Classical spins with Kitaev, off-diagonal and Dzyaloshinskii–Moriya terms on the kagome lattice, with J₁, K₁, Γ₁ and D₁

The infinite kagome lattice consists of the integer points (x, y) with x and y not both even, with metric R² = x² + xy + y². Each site has a classical unit vector S in three dimensions, and each pair of class 1 has the energy J₁ S·S′ + K₁ S_γS′_γ − Γ₁ n_αn_β(S_αS′_β + S_βS′_α) + D₁ n·(S×S′). For the separation (x, y) from S to S′, n is the shortest integer vector along (x + y, −x, −y), γ is the axis on which n vanishes, and α, β are the axes on which n is not zero.

class | R² | example | pairs per site
1 | 1 | (1,0) to (0,1) | 2

Bound the ground-state energy per site, E₀, for (J₁, K₁, Γ₁, D₁) = (6, −3, 4, −5), (3, 5, −4, −2), (−4, 4, 5, −4) and (−3, 1, 1, −3).

Decimal bounds, including those on singular values, are rounded outwards (lower ones down, upper ones up). Gaps come from the printed bounds.

The Luttinger–Tisza method relaxes |S| = 1 on every site to ⟨|S|²⟩ = 1 on average. The energy is then a quadratic form in Fourier modes, so E₀ ≥ min λ(k), where λ is the lowest eigenvalue of Λ = ½ Σ M e^(ik·r), summed over the separations r from one sublattice to another, with M the matrix of a bond S·MS′. Here k·r = ux + vy, and the sublattices are those of (0,1), (1,0) and (1,1). The nonzero upper entries are
Λ(1x,2x) = J₁ cos(u−v) + K₁ cos(u−v)
Λ(1x,2y) = Λ(1x,2z) = D₁ i sin(u−v)
Λ(1x,3x) = Λ(1y,3y) = J₁ cos u
Λ(1x,3y) = Λ(1y,3x) = Γ₁ cos u
Λ(1x,3z) = Λ(1y,3z) = D₁ i sin u
Λ(1y,2x) = Λ(1z,2x) = −D₁ i sin(u−v)
Λ(1y,2y) = Λ(1z,2z) = J₁ cos(u−v)
Λ(1y,2z) = Λ(1z,2y) = Γ₁ cos(u−v)
Λ(1z,3x) = Λ(1z,3y) = −D₁ i sin u
Λ(1z,3z) = J₁ cos u + K₁ cos u
Λ(2x,3x) = Λ(2z,3z) = J₁ cos v
Λ(2x,3y) = Λ(2z,3y) = −D₁ i sin v
Λ(2x,3z) = Λ(2z,3x) = Γ₁ cos v
Λ(2y,3x) = Λ(2y,3z) = D₁ i sin v
Λ(2y,3y) = J₁ cos v + K₁ cos v

Symmetric points of the zone, with some exact eigenvalues, are:
k₁ = (0°, 0°): −J₁ − K₁ − Γ₁, and eight more
k₂ = (90°, 0°): Γ₁ − J₁, and eight more
k₃ = (−60°, 60°): (J₁ + K₁ + Γ₁)/2, and eight more

For (6, −3, 4, −5), the largest singular value of M is at most 13.105 in class 1, so term by term E₀ ≥ −2·13.105 ≥ −26.21.
In floating point, λ = −10.8047, −12.5277, −11.2040 at the symmetric points. The least found is −12.5277, at k₂. A grid of N steps along each reciprocal period misses at most B(2π/N)²/8, where B sums bounds on Λ's second derivatives in those phases. With B = 15, the grids N = 8, 64, 8192 (refined only where needed, in interval arithmetic) each have the least λ = −12.5277, and so prove E₀ ≥ −13.7, −12.546, −12.5278, in 0.8 s. The eigenvector at (90°, 0°) would need |S|² = (0.64, 1.18, 1.18) on the sublattices.
Noncoplanar spins, optimized in the 6-site cell with periods (2,0), (−2,4) (directions not listed), have energies per site, coupling by coupling, of (−3.0098, 0.0478, −2.6030, −6.7510) and E ≤ −12.3160. So −12.5278 ≤ E₀ ≤ −12.3160. Relative to the size of the upper bound, the gaps were 113% (terms) and 1.7% (Luttinger–Tisza).

For (3, 5, −4, −2), the largest singular value of M is 9 in class 1, so term by term E₀ ≥ −2·9 = −18.
Here λ = −10.6190, −8.5020, −6.7772 at the symmetric points. The least found is −10.6190, at k₁. With B = 21/2, the grids N = 8, 64, 8192 each have the least λ = −10.61895, and so prove E₀ ≥ −11.43, −10.632, −10.6190.
Noncoplanar spins with periods (2,0), (0,2), pointing along [−303,1956,−289] at (1,0); [−303,−289,1956] at (0,1); [−22,−707,−707] at (1,1), have energies (−2.8624, −4.5320, −3.1935, 0) and E ≤ −10.5879. So −10.6190 ≤ E₀ ≤ −10.5879. The gaps were 70% (terms) and 0.29% (Luttinger–Tisza).

For (−4, 4, 5, −4), the largest singular value of M is 9 in class 1, so term by term E₀ ≥ −2·9 = −18.
Here λ = −10.1698, −13.0654, −9.5433 at the symmetric points. The least found is −13.0654, at k₂. With B = 13, the grids N = 8, 64, 8192 each have the least λ = −13.0654, and so prove E₀ ≥ −14.1, −13.082, −13.0655, in 0.2 s. The eigenvector at (90°, 0°) would need |S|² = (0.7494, 1.1253, 1.1253) on the sublattices.
Noncoplanar spins, optimized in the 12-site cell with periods (4,0), (0,4) (directions not listed), have energies (−2.6184, −0.1079, −3.5578, −6.7383) and E ≤ −13.0224. So −13.0655 ≤ E₀ ≤ −13.0224. The gaps were 38% (terms) and 0.33% (Luttinger–Tisza).

For (−3, 1, 1, −3), the largest singular value of M is √22 in class 1, so term by term E₀ ≥ −2·√22 ≥ −9.39.
Here λ = −6.1098, −7.8764, −6.9300 at the symmetric points. The least found is −8.0704, at k = (63.7°, 0°). With B = 15/2, the grids N = 8, 64, 8192 have the least λ = −8.0615, −8.06976, −8.0704, and so prove E₀ ≥ −8.64, −8.0788, −8.0705, in 0.4 s. The eigenvector there would need |S|² = (1.090, 0.955, 0.955) on the sublattices.
Noncoplanar spins, optimized in the 27-site cell with periods (6,0), (0,6) (directions not listed), have energies (−3.50140, 0.28964, −0.22913, −4.54969) and E ≤ −7.9905. So −8.0705 ≤ E₀ ≤ −7.9905. The gaps were 18% (terms) and 1.0% (Luttinger–Tisza).